One biased qubit and two modes with anisotropic and transverse coupling

With Pauli matrices X, Y, Z and untruncated oscillators a and b, in units of a's quantum,
H = 0.25X + Z + a†a + 0.5b†b + [(0.4X − 0.2iY)a† + h.c.] + 0.5X(b + b†).
Bound the ground energy E from below, by sums of squares and by constraints on the ground state's moments.

Bounds are rounded outwards (lower ones down, upper ones up). Gaps and percentages come from the printed numbers, unless stated otherwise.

H is real. A Ritz state with up to 12 quanta gives E ≤ −1.26457577, which is S ≈ 0.234 below the uncoupled level at −1.031. Dropping the squares A†A with A = 0.4X − 0.2iY + a and 0.5A†A with A = X + b leaves −0.7 + 0.25X + 0.84Z, so E ≥ −1.5765, a gap of 1.3 S.

Any other squares A†A may be dropped too, if what remains acts on the qubit alone. Letting A combine a, a†, b, b† and qubit operators of the same symmetry gives −1.2892, closing 92% of that gap. Further terms in A, the best pair first, with the runners-up in brackets:
Xb and Xb†: −1.2740, 97% closed (in their place, the pair with Zb would reach about −1.2768 and that with Za −1.2869).
Xa and Xa†: −1.2695, 98% closed (in their place, the pair with Zb would reach about −1.2703 and that with iYa −1.2704).
iYb and iYb†: −1.2664, 99% closed (in their place, the pair with Zb would reach about −1.2664 and that with iYa −1.2687).

Pruned and rounded, such a certificate is H = R + Σ Qᵢⱼvᵢ†vⱼ, with Q positive semidefinite and given by its lower triangle:
v = (1, X, iY, a, b, b†, Xb, Xb†),
Q = [0.034; 0.061, 0.774; −0.058, −0.5, 0.339; 0, 0.4, −0.2, 1; −0.007, 0.256, −0.158, 0, 0.202; 0.036, 0.217, −0.158, 0, 0.066, 0.087; 0.008, −0.205, 0.121, 0, −0.064, −0.064, 0.158; 0.019, 0.176, −0.121, 0, 0.064, 0.064, −0.066, 0.053].
Expanding reproduces H's terms with oscillators, for example:
Xa: 0.4
iYa: 0.2
Xb: 0.008 + 0.019 + 0.256 + 0.217 = 0.5
a†a: 1
b†b: 0.202 + 0.087 + 0.158 + 0.053 = 0.5
b: −0.007 + 0.036 − 0.205 + 0.176 = 0
iYb: 0.158 − 0.158 = 0
Zb: −0.121 + 0.121 = 0
b²: 0.066 − 0.066 = 0
Xb²: 0.064 − 0.064 = 0
What remains is R = −1.287, so E ≥ −1.287. This short version closes 93% of the first gap.

Allowing every A that is linear in the oscillators is the same as minimizing ⟨H⟩ over moments of degree 2 with all ⟨A†A⟩ ≥ 0, and gives −1.2660. An eigenstate also has ⟨[H, O]⟩ = 0, which that optimum violates. Of the most violated cases, these four gain most, with shares from unrounded bounds:
[H, Zb] = −0.5iY − 0.5iYb − 0.5Zb − 0.4(Xab − Xa†b) − 0.8i(Yab + Ya†b) − i(Yb² + Yb†b) has the mean 0.022. Imposed alone, it closes 11% of what is left.
[H, iYb] = −0.5Z + 2Xb − 0.5iYb − 0.5Zb − 0.8(Zab + Za†b) − Zb² − Zb†b has the mean 0.022. Imposed alone, it closes 2.5% of what is left.
[H, Za] = 0.2X − 0.4iY − 0.5iYa − Za − 0.4(Xa² − Xa†a) − 0.8i(Ya² + Ya†a) − i(Yab + Yb†a) has the mean 0.0091. Imposed alone, it closes 2.0% of what is left.
[H, iYa] = −0.2 − 0.4Z + 2Xa − iYa − 0.5Za − 0.8(Za² + Za†a) − Zab − Zb†a has the mean 0.0092. Imposed alone, it closes under 1% of what is left.
A ground state has ⟨O†[H, O]⟩ ≥ 0 as well, since O cannot lower its energy. The cases that limit the fourth moments are
O = a²: ⟨0.8Xa†²a − 0.4iYa†²a + 2a†²a²⟩ ≤ 0.
O = ab: ⟨0.5Xa†b†a + 0.4Xa†b†b − 0.2iYa†b†b + 1.5a†b†ab⟩ ≤ 0.
O = b²: ⟨Xb†²b + b†²b²⟩ ≤ 0.

In the table O runs over the products whose commutator fits the degree, and ⟨Oᵢ†[H, Oⱼ]⟩ is a positive matrix.
constraints | moments | lower bound | gap/S | time
degree 2: squares | 32 | −1.2660 | 0.0061 | 10 ms
and [H, O] | 32 | −1.26508 | 0.0022 | 20 ms
and O†[H, O] | 32 | −1.26508 | 0.0022 | 20 ms
degree 4: squares alone | 145 | −1.2660 | 0.0061 | 80 ms
and O†[H, O] for O = a², ab, b² | 145 | −1.26475 | 7.4e-4 | 70 ms
and [H, O] | 145 | −1.264613 | 1.6e-4 | 90 ms
and O†[H, O] | 145 | −1.26457579 | 8.5e-8 | 0.2 s
Squares of degree 4 alone gain nothing, as their quartic terms cannot cancel. The solver's residuals are bounded with the ground state's ‖aᵏψ‖ ≤ 0.6ᵏ and ‖bᵏψ‖ ≤ 1, which follow from taking those powers for O. Maximizing ⟨H⟩ under the last row's constraints gives E ≤ −1.2645755 with no trial state.

With ⟨H⟩ held below the Ritz bound, the sixth row encloses these moments of the equal mixture of ground states:
moment | first row's optimum (uncertified) | proved
⟨X⟩ | −0.642 | [−0.6555, −0.6547]
⟨Z⟩ | −0.686 | [−0.6860, −0.6856]
⟨Xa⟩ | −0.218 | [−0.2171, −0.2168]
⟨iYa⟩ | 0.027 | [0.0264, 0.0266]
⟨Xb⟩ | −0.574 | [−0.5715, −0.5710]
⟨a²⟩ | 0.093 | [0.0920, 0.0921]
⟨a†a⟩ | 0.077 | [0.0772, 0.0775]
⟨b†b⟩ | 0.482 | [0.4834, 0.4841]